Weighted clusters for the spin-1 Heisenberg model on the simple cubic lattice

Spins 1 sit on the infinite simple cubic lattice. Its 3D cell has one site (A), and A(1,0,0) is A shifted by (1,0,0) cells. Each cell's three bonds are equivalent, with J = 1: A–A(1,0,0), A–A(0,1,0), A–A(0,0,1).
H = Σ J Sᵢ·Sⱼ counts each bond once, with ħ = 1. Bound the ground-state energy per site, e.

Bounds are rounded outwards (lower ones down, upper ones up), and a tiny safety margin can shift even round values. Gaps and percentages come from the printed numbers.

Let c be the mean of ⟨S·S⟩ over the bonds. Then e = 3c. Adding angular momenta shows 6c ≥ −7 on a six-arm star (A, A(1,0,0), A(−1,0,0), A(0,1,0), A(0,−1,0), A(0,0,1), A(0,0,−1)). Multiplying by 0.5 gives e ≥ −3.5000.

Any state bounds e from above. These repeat a unit along the given cell vectors, perhaps with commuting or disjoint gates on top, so that interval arithmetic can evaluate them on the infinite lattice.
optimized unit | repeated by | e ≤
two unentangled spins | (1,1,0) (1,0,1) (0,1,1) | −3 + 10⁻⁶
two spins with 6 commuting gates exp(−iθSᶻSᶻ), one a bond, in local axes | (1,1,0) (1,0,1) (0,1,1) | −3.2601
one 8-site cluster | (2,0,0) (0,2,0) (0,0,2) | −3.1405
one 8-site cluster joined by two 3-site and one 2-site gate | (2,0,0) (0,2,0) (0,0,2) | −3.1998

For Anderson's cluster bound, spread one cell's total coupling, 3 for c, over the matching terms in a cluster, to make an operator W. Averaged over its symmetry copies, ⟨W⟩ = e in the ground state, so e ≥ λ for its lowest eigenvalue λ. The weights can be tuned, and other terms added with weights that cancel over equivalent places, since neither changes that average. These are six of 21 clusters tried with tuned weights, each the best trade-off of bound and simplicity in its size range, except V, picked as a weaker contrast:
I, A with two of its six neighbours: A, A(−1,0,0), A(1,0,0)
II, A with four of its six neighbours: A, A(0,1,0), A(0,−1,0), A(0,0,1), A(0,0,−1)
III, A with its six neighbours: A, A(1,0,0), A(−1,0,0), A(0,1,0), A(0,−1,0), A(0,0,1), A(0,0,−1)
IV, A with its six neighbours and one further site: A, A(−1,0,0), A(1,0,0), A(−2,0,0), A(0,1,0), A(0,−1,0), A(0,0,1), A(0,0,−1)
V, a hexagon with two of its 20 neighbours: A, A(1,0,0), A(1,1,0), A(1,1,1), A(0,1,1), A(0,0,1), A(0,1,0), A(1,0,1)
VI, A with its six neighbours and two further sites: A, A(−1,0,0), A(1,0,0), A(−2,0,0), A(2,0,0), A(0,1,0), A(0,−1,0), A(0,0,1), A(0,0,−1)

The table has certified lower bounds on e, with the number of free weights in brackets. The gap is from a row's best bound to the best trial state's energy, relative to that energy's magnitude, 3.2601.
cluster | sites | bonds | equal weights | tuned weights | added pair terms | added four-site terms | gap | seconds
I | 3 | 2 | −4.5001 | none free | none free | not run | 38% | <0.1
II | 5 | 4 | −3.7501 | none free | none free | none free | 15% | <0.1
III | 7 | 6 | −3.5001 | none free | none free | none free | 7.4% | 0.1
IV | 8 | 7 | −3.6635 | −3.5001 (3) | −3.5001 (14) | −3.5001 (30) | 7.4% | 0.8
V | 8 | 12 | −3.8946 | none free | none free | none free | 19% | 0.1
VI | 9 | 8 | −3.7901 | −3.5001 (2) | −3.5001 (10) | not run | 7.4% | 1
The 7 sites of III beat the 8 of V by 0.3945.

Number the sites of III from 1 to 7. Equal weights put 0.5 for c on 1–2, 1–3, 1–4, 1–5, 1–6, 1–7. For total Sᶻ = 3, 4, 5, 6, 7, W's lowest levels are −3.5000, −3.5000, −3.5000, −0.5000, 3.0000, and no other sector goes below the least of them. Interval Cholesky factorization proves W ≥ −3.5001, so e ≥ −3.5001.

No cluster here improves on the −3.5000 worked out above. So −3.5000 ≤ e ≤ −3.2601, which is 0.2601 to 0.5000 below the unentangled state's −3. Quantum Monte Carlo on 1000 sites at temperature 1/20 gives an uncertified −3.2989 ± 0.0005, 84% of the way from the lower bound to the upper.